Stability against breakup of charges (+6, −1, −2, −3) of masses (1, 1, 1, 1) in a plane

Four point charges move in a continuous plane, with H = Σ pᵢ²/2mᵢ + Σᵢ<ⱼ qᵢqⱼ/rᵢⱼ and ħ = 1. Particles 1 to 4 have charges +6, −1, −2, −3 and masses 1, 1, 1, 1. E is the bottom of the spectrum, at zero total momentum. Labels such as 12 name groups of particles. Is there a bound state, and by how much?

All bounds are rounded outwards (lower ones down, upper ones up). Percentages come from the printed numbers and, except the first trial function's, are rounded down.

By the HVZ theorem the continuum starts at the lowest breakup into two fragments. A trial energy proves binding only against lower bounds on those. A fragment with no attraction counts as 0, and a pair with attraction −g/r and ν = 1/mᵢ + 1/mⱼ has −2g²/ν. Triples are bounded below by a verified local energy (Barta) or by their pairs. Upper bounds come from Gaussians or from their own breakups. Rounded outwards:
12: g = 6, ν = 2, energy −36
13: g = 12, ν = 2, energy −144
14: g = 18, ν = 2, energy −324
123: [−166.74, −166.27], at least 15% below its pair 13
124: [−338.51, −336.99], at least 4.0% below its pair 14
134: [−387.35, −385.54], at least 18% below its pair 14

The breakups are:
fragments | their charges | energy
134 + 2 | +1, −1 | [−387.35, −385.54]
124 + 3 | +2, −2 | [−338.51, −336.99]
14 + 23 | +3, −3 | −324
123 + 4 | +3, −3 | [−166.74, −166.27]
13 + 24 | +4, −4 | −144
12 + 34 | +5, −5 | −36
234 + 1 | −6, +6 | 0
The lowest is 134 + 2. If the lowest breakup has oppositely charged fragments, their 1/r tail binds them. Here every breakup is of that type. So the system is bound whatever a trial function gives.

A first trial function is exp(−Σ aᵢⱼrᵢⱼ²), with a₁₂ = 0.46, a₁₃ = 21, a₁₄ = 120 and the rest zero. Its kinetic energy is Σaν ≈ (0.46 × 2 + 21 × 2 + 120 × 2) ≈ 283. Each ⟨1/r⟩ is √(2π/Ω), where Ω is the pair's resistance in a network of conductances aᵢⱼ: Ω₁₂ = 2.174, Ω₁₃ = 0.04762, Ω₁₄ = 0.008333, Ω₂₃ = 2.222, Ω₂₄ = 2.182, Ω₃₄ = 0.05595. The potential energy is −6 × 1.700 − 12 × 11.49 − 18 × 27.46 + 2 × 1.682 + 3 × 1.697 + 6 × 10.60 ≈ −570. The total, about −287, is 26% short of −387.35.

Sums of such Gaussians, with every aᵢⱼ locally optimized as a random search adds terms, under a growing cap on their widths, give in ball arithmetic the upper bounds U. Margins are relative, and rounded down.
Gaussians | U | margin below −387.35 | below −385.54 (no proof) | seconds
1 | −293 | −24.4% | −24.1% | 0.03
3 | −362 | −6.55% | −6.11% | 0.1
8 | −383 | −1.13% | −0.659% | 0.3
20 | −386.86 | −0.127% | 0.342% | 1.1
60 | −387.86 | 0.131% | 0.601% | 3.4
200 | −388.00 | 0.167% | 0.638% | 13

U first passes −387.35 with 60 Gaussians. The system is bound, by at least 0.650. A separate splitting of H into triples gives E ≥ −392.6, so the binding energy is at most 7.06.

In the last trial state (⟨1/r⟩ is rounded so as to raise the energy, and ⟨r⟩ is uncertified):
pairs | qᵢqⱼ | ⟨1/r⟩ | ⟨r⟩ | ⟨r⟩ of the pair alone
12 | −6 | 4.6863 | 0.470 | 0.167
13 | −12 | 18.943 | 0.110 | 0.0833
14 | −18 | 34.733 | 0.0584 | 0.0556
23 | +2 | 3.9835 | 0.482 | –
24 | +3 | 4.3663 | 0.472 | –
34 | +6 | 13.927 | 0.122 | –